A waveguide of width 5 with two bulges

x | 0 | 4 | 5 | 6 | 10 | 12 | 13 | 17
ceiling | 5 | 3 | 5 | 8 | 7 | 9 | 8 | 5
floor | 0 | 0 | 0 | 0 | 0 | 0 | 0 | 0

Two hard walls run straight between these heights, and level beyond them. Bound the eigenvalues λₙ of −∇² below the continuum.

Bounds are rounded outwards (lower ones down, upper ones up), and all levels with the potential V are rounded down. Gaps and percentages come from the printed numbers, and those over 300% keep two significant digits.

The continuum's edge is π²/25 = 0.3947842. A cross-section of width w costs at least V = π²/w², so the lowest level of −f″ + Vf is a lower bound. Trial states f(x) times the local transverse ground state instead see W = V + (π²(a² + ab + b²)/3 + (a − b)²/4)/w², where a and b are the floor's and ceiling's slopes. So every level of −f″ + Wf is an upper bound (Born–Huang).

x | w | a, b | Ww²
0 to 4 | 5 to 3 | 0, −1/2 | 13π²/12 + 1/16 = 10.75
4 to 5 | 3 to 5 | 0, 2 | 7π²/3 + 1 = 24.03
5 to 6 | 5 to 8 | 0, 3 | 4π² + 9/4 = 41.73
6 to 10 | 8 to 7 | 0, −1/4 | 49π²/48 + 1/64 = 10.09
10 to 12 | 7 to 9 | 0, 1 | 4π²/3 + 1/4 = 13.41
12 to 13 | 9 to 8 | 0, −1 | 4π²/3 + 1/4 = 13.41
13 to 17 | 8 to 5 | 0, −3/4 | 19π²/16 + 9/64 = 11.86

At the energy edge − κ², the solution that decays on the left starts with f′/f = κ. By Sturm, a level lies lower exactly if f has a node or ends with f′/f < −κ. In unit steps, integrate with each step's least V at κ = 0.45, and with its largest W at κ = 0.32. The integration carries unrounded values.

to x | w there | least V | f′/f | largest W | f′/f
1 | 9/2 | 0.395 | 0.450 | 0.531 | 0.417
2 | 4 | 0.487 | 0.510 | 0.672 | 0.551
3 | 7/2 | 0.617 | 0.610 | 0.878 | 0.713
4 | 3 | 0.806 | 0.744 | 1.195 | 0.910
5 | 5 | 0.395 | 0.550 | 2.670 | 1.506
6 | 8 | 0.154 | 0.328 | 1.669 | 1.202
7 | 31/4 | 0.154 | 0.218 | 0.168 | 0.475
8 | 15/2 | 0.164 | 0.155 | 0.179 | 0.240
9 | 29/4 | 0.175 | 0.120 | 0.192 | 0.109
10 | 7 | 0.188 | 0.103 | 0.206 | 0.018
11 | 8 | 0.154 | 0.058 | 0.274 | −0.001
12 | 9 | 0.122 | −0.013 | 0.210 | −0.086
13 | 8 | 0.122 | −0.086 | 0.210 | −0.188
14 | 29/4 | 0.154 | −0.137 | 0.226 | −0.318
15 | 13/2 | 0.188 | −0.164 | 0.281 | −0.484
16 | 23/4 | 0.234 | −0.147 | 0.359 | −0.796
17 | 5 | 0.299 | −0.052 | 0.474 | −2.513

The first ends above −0.45 with no node, so no level is below 0.1922. The second ends below −0.32, so λ₁ ≤ 0.2924. These and finer steps give these levels, where with V only the first is a bound:

step | levels with V | with W
1 | 0.2009, 0.3305 | 0.2863
1/4 | 0.2132, 0.3497 | 0.2668
1/32 | 0.2172, 0.3556 | 0.2618

Cutting off a lead 1.5 widths down with a Robin wall of coefficient κ leaves a tail that costs at least its threshold minus κ². So λₙ is at least the smaller of that and the cut region's n-th level, which finite elements bound by Lehmann–Goerisch. The same functions, with tails that decay at the rate κ, give upper bounds. Binding is the edge minus the upper bound.

n | κ | lower | upper | binding/edge | gap/binding
1 | 0.3955 | 0.238329 | 0.238331 | 39.6% | 0.0013%
2 | 0.08053 | 0.388281 | 0.388295 | 1.64% | 0.22%

Neumann cuts at x = 0 and 17 leave level 3 at or above 0.5829, so exactly two levels lie below the edge. Of the binding energies of the first two, in steps of 1/32, V gives 114% and 600%, and W gives 85% and nothing.